Low levels of a sum of two powers, bounded by tangent power laws

In the continuum in three dimensions, H = −∇² + V(r) (ħ = 1, mass ½), with V(r) = √r − 0.2/r. A level (n,ℓ) has n radial nodes and angular momentum ℓ. Bound (0,0), (0,1), (0,2), (1,1), (0,3), (2,0), (1,2), (0,4) and (1,3), with errors relative to each level's kinetic energy.

Bounds are rounded outwards (lower ones down, upper ones up). Errors and gaps come from the printed numbers.

Here V′ = 0.2/r² + 0.5/√r is positive, and V″ = −0.4/r³ − 0.25/r^(3/2). If V is a convex function of h(r), each tangent c + a h lies below V and bounds every level from below, by min–max. Concavity gives upper bounds. Any contact radius t is valid. The tables round the best t, and give the tangent's a and c, the level in the potential a h, and the bound that results. Errors are measured from the middle of the node count's intervals, in the last table.

For h = −1/r, rV″ + 2V′ = 0.75/√r is positive, so V is convex in h. Then a = 0.2 + 0.5t^(3/2) and c = 1.5√t. The Coulomb levels give E ≥ c − 0.25a²/N², with N = n + ℓ + 1. This is best where t³V′ = 0.2t + 0.5t^(5/2) equals 2N².
level | N | t | a | c | level of a h | lower | error
(0,0) | 1 | 1.62 | 1.231 | 1.9092 | −0.3788 | 1.530 | 44%
(0,1) | 2 | 2.9 | 2.6693 | 2.5544 | −0.4453 | 2.109 | 25%
(0,2) | 3 | 4.1 | 4.351 | 3.0373 | −0.5259 | 2.511 | 18%
(1,1) | 3 | 4.1 | 4.351 | 3.0373 | −0.5259 | 2.511 | 50%
(0,3) | 4 | 5.2 | 6.129 | 3.4205 | −0.5869 | 2.833 | 14%
(2,0) | 3 | 4.1 | 4.351 | 3.0373 | −0.5259 | 2.511 | 77%
(1,2) | 4 | 5.2 | 6.129 | 3.4205 | −0.5869 | 2.833 | 39%
(0,4) | 5 | 6.2 | 7.919 | 3.7350 | −0.6271 | 3.107 | 11%
(1,3) | 5 | 6.2 | 7.919 | 3.7350 | −0.6271 | 3.107 | 32%

For h = r², rV″ − V′ = −0.6/r² − 0.75/√r is negative, so V is concave in h. Then a = 0.1/t³ + 0.25/t^(3/2) and c = 0.75√t − 0.3/t. The oscillator gives E ≤ c + M√a, with M = 4n + 2ℓ + 3. This is best where t³V′ = 0.2t + 0.5t^(5/2) equals 0.5M².
level | M | t | a | c | level of a h | upper | error
(0,0) | 3 | 2.3 | 0.07989 | 1.0070 | 0.8479 | 1.855 | 34%
(0,1) | 5 | 3.5 | 0.040513 | 1.3174 | 1.0064 | 2.324 | 19%
(0,2) | 7 | 4.7 | 0.025499 | 1.5621 | 1.1178 | 2.680 | 13%
(1,1) | 9 | 5.7 | 0.0189108 | 1.7380 | 1.2376 | 2.976 | 29%
(0,3) | 9 | 5.7 | 0.0189108 | 1.7380 | 1.2376 | 2.976 | 9.9%
(2,0) | 11 | 6.7 | 0.014748 | 1.8966 | 1.3359 | 3.233 | 37%
(1,2) | 11 | 6.7 | 0.014748 | 1.8966 | 1.3359 | 3.233 | 24%
(0,4) | 11 | 6.7 | 0.014748 | 1.8966 | 1.3359 | 3.233 | 8.0%
(1,3) | 13 | 7.7 | 0.011920 | 2.0422 | 1.4193 | 3.462 | 20%

For h = √r, rV″ + V′/2 = −0.3/r² is negative, so V is concave in h. Then a = 0.4/t^(3/2) + 1 and c = −0.6/t. By scaling, E ≤ c + ε a^(4/5), where ε is a node-count bound for −∇² + √r.
level | ε | t | a | c | level of a h | upper | error
(0,0) | 1.8334 | 2 | 1.141421 | −0.30000 | 2.03805 | 1.739 | 6.3%
(0,1) | 2.3005 | 3.3 | 1.066725 | −0.18182 | 2.42250 | 2.2407 | 1.5%
(0,2) | 2.6576 | 4.4 | 1.04334 | −0.13636 | 2.74935 | 2.6130 | 0.67%
(1,1) | 2.8544 | 5.1 | 1.0347 | −0.1176 | 2.9334 | 2.816 | 1.9%
(0,3) | 2.9545 | 5.5 | 1.03101 | −0.10909 | 3.02757 | 2.9185 | 0.37%
(2,0) | 3.0512 | 5.9 | 1.0279 | −0.1017 | 3.1191 | 3.018 | 3.3%
(1,2) | 3.1204 | 6.2 | 1.02591 | −0.09677 | 3.18491 | 3.0882 | 1.0%
(0,4) | 3.2124 | 6.5 | 1.024137 | −0.09231 | 3.27428 | 3.1820 | 0.24%
(1,3) | 3.3576 | 7.2 | 1.020704 | −0.08333 | 3.41310 | 3.3298 | 0.64%

A validated node count gives the true levels. They are shown with the gap between the best bounds above, the uncertified kinetic energy and mean radius, and the local power 1 + rV″/V′ there:
level | E between | envelope gap | ⟨T⟩ | ⟨r⟩ | power
(0,0) | 1.7127 and 1.7128 | 50% | 0.418 | 2.14 | 0.33
(0,1) | 2.23317 and 2.23318 | 27% | 0.488 | 3.40 | 0.41
(0,2) | 2.60928 and 2.60929 | 19% | 0.551 | 4.55 | 0.44
(1,1) | 2.8047 and 2.8048 | 52% | 0.591 | 5.40 | 0.45
(0,3) | 2.91623 and 2.91624 | 14% | 0.606 | 5.62 | 0.46
(2,0) | 2.9968 and 2.9969 | 80% | 0.632 | 6.26 | 0.46
(1,2) | 3.08158 and 3.08159 | 40% | 0.640 | 6.43 | 0.46
(0,4) | 3.18043 and 3.18044 | 11% | 0.655 | 6.64 | 0.47
(1,3) | 3.32541 and 3.32542 | 33% | 0.684 | 7.42 | 0.47

Of the eight steps between these levels in order of energy, the envelopes prove (0,0) < (0,1), (0,1) < (0,2), (1,1) < (0,3) and (1,2) < (0,4). Convexity in −1/r itself (Baumgartner–Grosse–Martin) puts (1,1) above (0,2), (2,0) above (1,1), (1,2) above (0,3) and (1,3) above (0,4), in fact by 0.20, 0.19, 0.17 and 0.14. Concavity in r² puts (1,1) below (0,3), (2,0) below (1,2) and (1,2) below (0,4), in fact by 0.11, 0.085 and 0.099.